When does a Dirac level dive? Critical couplings of the softened Coulomb field (r + 0.02)/(r² + 0.02r + 0.0004) in two dimensions

In the continuum in two dimensions (ħ = c = 1, unit mass), the radial Dirac equations are G′ + κG/r = (1 + E − V)F and F′ − κF/r = (1 − E + V)G. Here V = −ζf, with f = (r + 0.02)/(r² + 0.02r + 0.0004). For κ = −1/2, 1/2 and −3/2, bound the ζ at which the lowest level reaches the lower continuum, E = −1. Errors are relative to that ζ.

Bounds are rounded outwards (lower ones down, upper ones up). Errors come from the printed numbers.

At E = −1, eliminating F leaves the form ∫[(G′ + κG/r)²/(ζf) + (2 − ζf)G²] dr, which is positive until the level dives. Completing the square with any y(r) gives ζ ≥ inf L, where L = (2 + y′ − 2κy/r)/((1 + y²)f). Setting the form to zero for a trial G, with averages in G², gives ζ ≤ (1 + √(1 + PK))/P, with P = ⟨f⟩ and K = ⟨(G′/G + κ/r)²/f⟩. From a simple start, and with coefficients from convex optimization, each step adds the term that does best and can be rounded and proved in interval arithmetic, with near ties going to the shorter formula. A few of the others, picked by rank, are compared with it, using unrounded and uncertified optima. The tables give L at a few radii, the lower bound's error, and the time to round and prove it. Errors are measured from the middle of a validated node count's interval.

Take κ = −1/2.
1. With y = 0.9, L = (2 + 0.9/r)/(1.81f) ≥ 0.61, tightest at r ≈ 0.063.
2. Adding r/(0.1 + r) removes 84% of the error. That gain would be 99% as large with ln(1 + 100r) and 53% with r e^(−5r). With y = 0.1 + 1.58r/(0.1 + r), y′ + y/r = 0.1/r + 31.6(1 + 5r)/(1 + 10r)² and L ≥ 0.822, tightest at r ≈ 0.019 and 0.24.
3. Adding r/(0.04 + r²) removes 62% of the error. That gain would be 92% as large with r e^(−5r) and 17% with ln(1 + 5r). With y = 0.09 + 2r/(0.1 + r) − 0.098r/(0.04 + r²), y′ + y/r = 0.09/r + 40(1 + 5r)/(1 + 10r)² − 4.9/(1 + 25r²)² and L ≥ 0.847, tightest at r ≈ 0.022, 0.11 and 0.42.
4. Adding ln(1 + 100r) removes 43% of the error. That gain would be 91% as large with e^(−100r) and 23% with r e^(−20r). The constant drops out. With y = 1.5r/(0.1 + r) − 0.086r/(0.04 + r²) + 0.1266 ln(1 + 100r), y′ + y/r = 30(1 + 5r)/(1 + 10r)² − 4.3/(1 + 25r²)² + 0.1266(ln(1 + 100r)/r + 100/(1 + 100r)) and L ≥ 0.8537, tightest at r ≈ 0.020, 0.10 and 0.43.
A node count gives 0.86258 < ζ < 0.86259.
step | L(0.006) | L(0.03) | L(0.096) | L(0.3) | L(1) | error | time
1 | 1.796 | 0.672 | 0.625 | 0.832 | 1.603 | 29% | 10 ms
2 | 0.983 | 0.839 | 0.858 | 0.826 | 1.092 | 4.7% | 50 ms
3 | 1.007 | 0.851 | 0.848 | 0.852 | 0.948 | 1.8% | 70 ms
4 | 0.9047 | 0.8577 | 0.8540 | 0.8593 | 0.9360 | 1.0% | 0.1 s
G = √r e^(−6.3r) has P ≈ 10.0198 and K = ⟨6.3²/f⟩ ≈ 6.43271, so ζ ≤ 0.908 (5.3%). G = √r e^(−4√r) has P ≈ 7.84213 and K = ⟨(2/√r)²/f⟩ ≈ 4.32633, so ζ ≤ 0.882 (2.3%).

Take κ = 1/2.
1. With y = −0.9, L = (2 + 0.9/r)/(1.81f) ≥ 0.61, tightest at r ≈ 0.063.
2. Adding 1/√r removes 83% of the error. That gain would be 87% as large with r/(0.02 + r). With y = 0.5 − 0.346/√r, y′ − y/r = −0.5/r + 0.519/r^(3/2) and L ≥ 0.995, tightest at r ≈ 0.026 and 0.19.
3. Adding r/(0.02 + r) removes 64% of the error. That gain would be 91% as large with e^(−20r). With y = 8 − 0.96/√r − 6.62r/(0.02 + r), y′ − y/r = −8/r + 1.44/r^(3/2) + 6.62r/(0.02 + r)² and L ≥ 1.045, tightest at r ≈ 0.050 and 0.35.
A node count gives 1.07350 < ζ < 1.07351.
step | L(0.005) | L(0.023) | L(0.071) | L(0.23) | L(1) | error | time
1 | 2.11 | 0.73 | 0.61 | 0.76 | 1.60 | 43% | 10 ms
2 | 1.417 | 0.999 | 1.031 | 1.000 | 1.973 | 7.3% | 40 ms
3 | 1.092 | 1.072 | 1.053 | 1.064 | 1.385 | 2.7% | 0.1 s
G = r^(3/2) e^(−12r) has P ≈ 7.59619 and K = ⟨(2/r − 12)²/f⟩ ≈ 9.03356, so ζ ≤ 1.24 (16%). G = r² e^(−12r^(1/3)) has P ≈ 5.91998 and K = ⟨(2.5/r − 4/r^(2/3))²/f⟩ ≈ 4.75860, so ζ ≤ 1.0813 (0.73%).

Take κ = −3/2.
1. With y = 0.9, L = (2 + 2.7/r)/(1.81f) ≥ 1.65, tightest at r ≈ 0.094.
2. Adding ln(1 + 100r) removes 96% of the error. That gain would be 92% as large with 1/(0.1 + r). The constant drops out. With y = 0.3633 ln(1 + 100r), y′ + 3y/r = 1.0899 ln(1 + 100r)/r + 36.33/(1 + 100r) and L ≥ 1.8433, tightest at r ≈ 0.055 and 0.26.
A node count gives 1.85121 < ζ < 1.85122.
step | L(0.02) | L(0.053) | L(0.12) | L(0.29) | L(0.8) | error | time
1 | 2.27 | 1.71 | 1.66 | 1.82 | 2.38 | 11% | 10 ms
2 | 1.9144 | 1.8434 | 1.8472 | 1.8437 | 1.9027 | 0.43% | 40 ms
G = r^(3/2) e^(−14r) has P ≈ 8.74519 and K = ⟨14²/f⟩ ≈ 28.5861, so ζ ≤ 1.926 (4.0%). G = r² e^(−13r^(1/3)) has P ≈ 7.34506 and K = ⟨(0.5/r − 13/(3r^(2/3)))²/f⟩ ≈ 21.5847, so ζ ≤ 1.8558 (0.25%).

The local and trial bounds alone prove that κ = −1/2 dives before κ = 1/2, and prove that κ = 1/2 dives before κ = −3/2.